Barta and Temple with polynomials for a Coulomb-plus-linear potential in a ball

(a) A particle in the unit ball, with ψ = 0 on the boundary, has H = −∇² + V with V = 4r − 2/r (ħ²/2m = 1). E₀ is its lowest energy. Enclose E₀.
(b) As in (a), with V = 8r − 2/r.

Bounds are rounded outwards (lower ones down, upper ones up), the second level without V is rounded down, and energy variances are rounded up. Gaps and percentages come from the rounded numbers as printed.

(a) The ground state has no node, so work among radial states. Here ∇²ψ = ψ″ + 2ψ′/r, with weight r².

If ψ > 0 inside, Barta's inequality gives E₀ ≥ inf U, where U = Hψ/ψ.

For ψ = (1 − r)(1 − r/2) = 1 − 3r/2 + r²/2, Hψ = 1/r + 3r − 6r² + 2r³, and
  r(2 − r)(U − 47/8) = 2 − 39r/4 + 111r²/8 − 4r³ = (r − 1/2)²(13/2 − 4r) + (27/8)(r − 1/3)² ≥ 0
so E₀ ≥ 47/8 = 5.875.

Without V the second level of this sector is 4π² > 39. As for hydrogen, −(1/5)∇² − 2/r ≥ −1²/(1/5) = −5, which leaves 4/5 of the kinetic energy. As
  V + 2/r = 4r ≥ 0
H's second level is E₁ ≥ 156/5 − 5 > 26 = ρ. If E₁ ≥ ρ, then (H − E₀)(H − ρ) ≥ 0, so a state of mean energy η < ρ and variance σ² gives Temple's bounds η − σ²/(ρ − η) ≤ E₀ ≤ η.

For ψ = 1 − 5r/4 + r³/4, (H − 7)ψ = 1/(2r) − 9/2 + 39r/4 − 11r²/2 − 7r³/4 + r⁴. Averaging over the normalized measure, ⟨rⁿ⟩ = 3/(n + 3). Then
  ‖ψ‖² = ⟨1 − 5r/2 + 25r²/16 + r³/2 − 5r⁴/8 + r⁶/16⟩ = 1 − 15/8 + 15/16 + 1/4 − 15/56 + 1/48 = 11/168
  (ψ, (H − 7)ψ) = ⟨1/(2r) − 41/8 + 123r/8 − 281r²/16 + 4r³ + 45r⁴/8 − 21r⁵/8 − 7r⁶/16 + r⁷/4⟩ = 3/4 − 41/8 + 369/32 − 843/80 + 2 + 135/56 − 63/64 − 7/48 + 3/40 = −173/6720
  ‖(H − 7)ψ‖² = ⟨1/(4r²) − 9/(2r) + 30 − 373r/4 + 2285r²/16 − 181r³/2 − 103r⁴/8 + 155r⁵/4 − 127r⁶/16 − 7r⁷/2 + r⁸⟩ = 3/4 − 27/4 + 30 − 1119/16 + 1371/16 − 181/4 − 309/56 + 465/32 − 127/48 − 21/20 + 3/11 = 3337/36960
so η = 7 + (−173/6720)/(11/168) = 2907/440 and σ² = (3337/36960)/(11/168) − (173/440)² < 1.23. Thus E₀ ≥ 2907/440 − 1.23/(26 − 2907/440) > 6.543.

So 6.543 ≤ E₀ ≤ 6.607, a gap of 0.62% of the kinetic energy (10.3). Numerically (uncertified) E₀ ≈ 6.6024. On the same scale the lower bounds 5.875 and 6.543 miss it by 7.1% and 0.58%, and the upper by 0.045%.

(b) For ψ = (1 − r)(1 − r/2) = 1 − 3r/2 + r²/2, Hψ = 1/r + 7r − 12r² + 4r³, and
  r(2 − r)(U − 67/9) = 2 − 116r/9 + 211r²/9 − 8r³ = (r − 1/3)²(18 − 8r) + r²/9 ≥ 0
so E₀ ≥ 67/9 > 7.444.

As for hydrogen, −(1/5)∇² − 2/r ≥ −1²/(1/5) = −5, which leaves 4/5 of the kinetic energy. As
  V + 2/r = 8r ≥ 0
H's second level is E₁ ≥ 156/5 − 5 > 26 = ρ.

For ψ = 1 − 5r/4 + r³/4, (H − 8)ψ = 1/(2r) − 11/2 + 15r − 21r²/2 − 2r³ + 2r⁴. Averaging over the normalized measure, ⟨rⁿ⟩ = 3/(n + 3). Then
  ‖ψ‖² = ⟨1 − 5r/2 + 25r²/16 + r³/2 − 5r⁴/8 + r⁶/16⟩ = 1 − 15/8 + 15/16 + 1/4 − 15/56 + 1/48 = 11/168
  (ψ, (H − 8)ψ) = ⟨1/(2r) − 49/8 + 175r/8 − 233r²/8 + 39r³/4 + 33r⁴/4 − 41r⁵/8 − r⁶/2 + r⁷/2⟩ = 3/4 − 49/8 + 525/32 − 699/40 + 39/8 + 99/28 − 123/64 − 1/6 + 3/20 = 191/6720
  ‖(H − 8)ψ‖² = ⟨1/(4r²) − 11/(2r) + 181/4 − 351r/2 + 677r²/2 − 291r³ + 113r⁴/4 + 102r⁵ − 38r⁶ − 8r⁷ + 4r⁸⟩ = 3/4 − 33/4 + 181/4 − 1053/8 + 2031/10 − 291/2 + 339/28 + 153/4 − 38/3 − 12/5 + 12/11 = 983/9240
so η = 8 + (191/6720)/(11/168) = 3711/440 and σ² = (983/9240)/(11/168) − (191/440)² < 1.44. Thus E₀ ≥ 3711/440 − 1.44/(26 − 3711/440) > 8.352.

So 8.352 ≤ E₀ ≤ 8.435, a gap of 0.79% of the kinetic energy (10.5). Numerically (uncertified) E₀ ≈ 8.4196. On the same scale the lower bounds 7.444 and 8.352 miss it by 9.3% and 0.64%, and the upper by 0.15%.